Choosing moments to bound the energy of a seven-site cluster with 12 bonds in the Hubbard model

The seven sites have one orbital each, and the 12 bonds are 1–2–3–4–5–6, 1–3, 1–4, 2–5, 2–6, 2–7, 3–7 and 4–7. The Hamiltonian is H = −t Σ hᵢⱼ + U Σ nᵢ↑nᵢ↓, where hᵢⱼ = Σσ (c†ᵢσ cⱼσ + h.c.) hops along a bond. Here t = 1 and U = 12, so energies are in units of t.

E₀ is the lowest energy of this finite lattice model with five electrons. Which of 12 families of constraints raise a lower bound on it most cheaply?

Bounds are rounded outwards (lower ones down, upper ones up), and in the table of candidates, shares between 1.5% and 2% are rounded down. Unless stated otherwise, gaps and percentages come from the printed numbers.

The one-electron levels are −3.614, −1.268, −0.112, 0, 1.166, 1.351 and 2.477, so five free electrons leave an open shell, with one in the orbital at −0.112, at a total of −9.88. With the interaction, the best determinant found gives E₀ ≤ −4.572, and a Lanczos vector of spin 1/2 over 735 determinants gives E₀ ≤ −6.128. Their difference, 1.556, serves as the correlation energy.

A ground state chosen with total Sᶻ = ½ makes the matrix ⟨A†B⟩ positive semidefinite for A, B in any list of operators, and has ⟨A†(Σnᵢ − 5)⟩ = ⟨A†(Sᶻ − ½)⟩ = 0, so the least ⟨H⟩ under these conditions is a lower bound. The first list has 1, cᵢσ, nᵢ, nᵢ↑nᵢ↓, cᵢ↑cᵢ↓, the spins Sᵢ and their adjoints. Operators that lead to an impossible sector are set to annihilate the state. Averaging over the symmetry (1↔7) leaves 223 unknown moments, and the bound is −9.876, which up to rounding is no better than dropping the interaction. No state has the optimal moments found. They make site 5 empty, single and double with probabilities p₀ = 0.046, p₁ = 0.954 and p₂ = 0.000, for which Cauchy–Schwarz limits √(⟨h₂₅⟩² + ⟨h₄₅⟩² + ⟨h₅₆⟩²) to √(8p₁)(√p₀ + √p₂) = 0.59, yet they have √(0.655² + 0.675² + 1.428²) = 1.71.

At site 1 the equations of motion are
  [c₁↑, H] = −c₂↑ − c₃↑ − c₄↑ + 12n₁↓c₁↑,
  [n₁↓c₁↑, H] = 12n₁↓c₁↑ − (n₁↓c₂↑ − S⁻₁c₂↓ + c†₂↓c₁↑c₁↓) − (n₁↓c₃↑ − S⁻₁c₃↓ + c†₃↓c₁↑c₁↓) − (n₁↓c₄↑ − S⁻₁c₄↓ + c†₄↓c₁↑c₁↓).
They suggest some of these 12 candidates, each taken together with adjoints, spin-rotated images and i ↔ j:
- Hubbard operators: nᵢ↓cᵢ↑ on the 7 sites
- hops: Σσ c†ᵢσ cⱼσ on the 12 bonds
- singlet pairs: cᵢ↑cⱼ↓ − cᵢ↓cⱼ↑ on the 12 bonds
- spin-dressed electrons: Sᶻᵢcⱼ↑ + S⁻ᵢcⱼ↓ on the 12 bonds
- charge-dressed electrons: nᵢcⱼ↑ on the 12 bonds
- pair-dressed holes: c†ⱼ↓cᵢ↑cᵢ↓ on the 12 bonds
- electron triples: cᵢ↑cᵢ↓cⱼ↑ on the 12 bonds
- distant spin dressings: Sᶻᵢcₖ↑ + S⁻ᵢcₖ↓ on the 9 pairs i, k two bonds apart
- distant pair dressings: c†ₖ↓cᵢ↑cᵢ↓ on the 9 pairs i, k two bonds apart
- two-site density matrices: ρ ⪰ 0 on the 12 bonds
- three-site density matrices: ρ ⪰ 0 on the 22 connected triples
- stationarity conditions: ⟨[H, A†B]⟩ = 0, true of any eigenstate, for A and B of the form cᵢ↑ or nᵢ↓cᵢ↑

Each round tries every candidate left. The table gives the share of the remaining gap that it closes, and in brackets the moments that it adds. Of those that close at least 2% and a third of the round's largest share, the best per added moment is kept. A row ends when its family is kept, and too large means over 3500 moments. We stop after six rounds. Figures for sets whose bounds aren't printed use unrounded values.

candidate | round 1 | round 2 | round 3 | round 4 | round 5 | round 6
Hubbard operators | 66% (94)
hops | 23% (237) | 0% (201) | 6% (187) | 3% (114) | 6% (69)
singlet pairs | 24% (99) | 0% (81) | 3% (81) | 0% (81) | 0% (59) | 0.4% (50)
spin-dressed electrons | 0% (544) | 66% (628) | 64% (971)
charge-dressed electrons | 13% (484) | 28% (550) | 29% (915) | 33% (1049)
pair-dressed holes | 41% (443) | 8% (563) | 7% (895) | 18% (1096) | too large | too large
electron triples | 0% (474) | 0% (438) | 0.5% (438) | 0.3% (394) | 1% (350) | 1.5% (341)
distant spin dressings | 0% (331) | 52% (399)
distant pair dressings | 3% (274) | 14% (362) | 7% (565) | 6% (808) | too large | too large
two-site density matrices | 36% (54) | 21% (0) | 20% (0) | 2% (0) | 0.5% (0) | 1% (0)
three-site density matrices | 60% (2527) | 56% (2433) | 44% (2341) | too large | too large | too large
stationarity conditions | 0% (122) | 4% (91) | 4% (91) | 1% (91) | 1.7% (85) | 2% (68)

round | added | moments | largest block | seconds for the kept set | E₀ ≥ | gap/correlation energy
1 | Hubbard operators | 317 | 17 | 0.1 | −7.406 | 82%
2 | distant spin dressings | 716 | 25 | 0.6 | −6.739 | 39%
3 | spin-dressed electrons | 1687 | 43 | 3.6 | −6.351 | 14%
4 | charge-dressed electrons | 2736 | 61 | 12 | −6.278 | 9.6%
5 | hops | 2805 | 61 | 13 | −6.269 | 9.1%
6 | stationarity conditions | 2873 | 61 | 13 | −6.266 | 8.9%

The spin-dressed electrons work together with the Hubbard operators: they raise the bound by under 0.001 in round 1, but by 0.838 in round 2. Once the Hubbard operators are in, the gain from pair-dressed holes falls from 1.548 to 0.107. Leaving one family out of the final set multiplies its gap by 7.1 (Hubbard operators), 2.3 (distant spin dressings), 2.9 (spin-dressed electrons), 1.54 (charge-dressed electrons), 1.07 (hops) and 1.02 (stationarity conditions).

Here are some uncertified moments of the optima found, beside the symmetry-averaged trial state's. Spin correlations are left out where the energy needn't fix them yet.

moment | round 1 | round 2 | round 6 | trial state
⟨n₁⟩ | 0.782 | 0.776 | 0.781 | 0.817
⟨n₂⟩ | 0.681 | 0.677 | 0.646 | 0.606
⟨n₃⟩ | 0.582 | 0.615 | 0.613 | 0.637
⟨n₄⟩ | 0.754 | 0.745 | 0.663 | 0.610
⟨n₅⟩ | 0.731 | 0.730 | 0.768 | 0.769
⟨n₁↑n₁↓⟩ | 0.009 | 0.008 | 0.011 | 0.013
⟨n₂↑n₂↓⟩ | 0.013 | 0.012 | 0.015 | 0.015
⟨n₃↑n₃↓⟩ | 0.011 | 0.013 | 0.014 | 0.015
⟨n₄↑n₄↓⟩ | 0.010 | 0.011 | 0.011 | 0.011
⟨n₅↑n₅↓⟩ | 0.007 | 0.008 | 0.012 | 0.014
⟨h₁₂⟩ | 0.536 | 0.453 | 0.385 | 0.317
⟨h₁₃⟩ | 0.820 | 0.782 | 0.708 | 0.650
⟨h₁₄⟩ | 0.572 | 0.486 | 0.559 | 0.622
⟨h₂₃⟩ | 0.649 | 0.544 | 0.469 | 0.377
⟨h₂₅⟩ | 0.490 | 0.400 | 0.724 | 0.896
⟨S₁·S₂⟩ | – | – | −0.036 | −0.028
⟨S₁·S₃⟩ | – | – | −0.126 | −0.144
⟨S₁·S₄⟩ | – | – | −0.110 | −0.138
⟨S₂·S₃⟩ | – | – | −0.049 | −0.016

The mean occupations per one-electron orbital, each rounded on its own, are:

level | round 1 | round 2 | round 6 | trial state
−3.614 | 1.788 | 1.608 | 1.673 | 1.686
−1.268 | 1.351 | 1.426 | 1.454 | 1.532
−0.112 | 0.855 | 0.909 | 0.522 | 0.255
0.000 | 0.904 | 0.895 | 0.918 | 1.000
1.166 | 0.090 | 0.048 | 0.208 | 0.226
1.351 | 0.013 | 0.084 | 0.136 | 0.177
2.477 | 0.001 | 0.030 | 0.089 | 0.124

With the multipliers checked in interval arithmetic, the families kept give −6.266 ≤ E₀ ≤ −6.128. For other values of U, here is the bracket with the first list and Hubbard operators, and the share of it that one more family closes. Families that would need 1800 moments or more in the original model are left out.

U | −8 | −2 | 1 | 2 | 4 | 8 | 16
E₀ ≤ | −21.090 | −11.970 | −9.052 | −8.442 | −7.589 | −6.628 | −5.828
E₀ ≥ | −22.621 | −12.328 | −9.172 | −8.757 | −8.263 | −7.719 | −7.203
hops | 0% | 0% | 0% | 0.2% | 0.2% | <0.1% | 0%
singlet pairs | 0% | 0% | 0% | 0% | 0% | 0% | 0%
spin-dressed electrons | 14% | 25% | 66% | 66% | 69% | 67% | 64%
charge-dressed electrons | 32% | 44% | 40% | 30% | 28% | 28% | 29%
pair-dressed holes | 25% | 39% | 41% | 28% | 16% | 10% | 7%
electron triples | 0% | 0% | 0% | 0% | 0% | 0% | 0%
distant spin dressings | 17% | 36% | 54% | 56% | 61% | 58% | 47%
distant pair dressings | 21% | 36% | 30% | 26% | 24% | 18% | 12%
two-site density matrices | 16% | 16% | 5% | 10% | 17% | 20% | 22%
stationarity conditions | 2% | 2% | 5% | 5% | 5% | 5% | 4%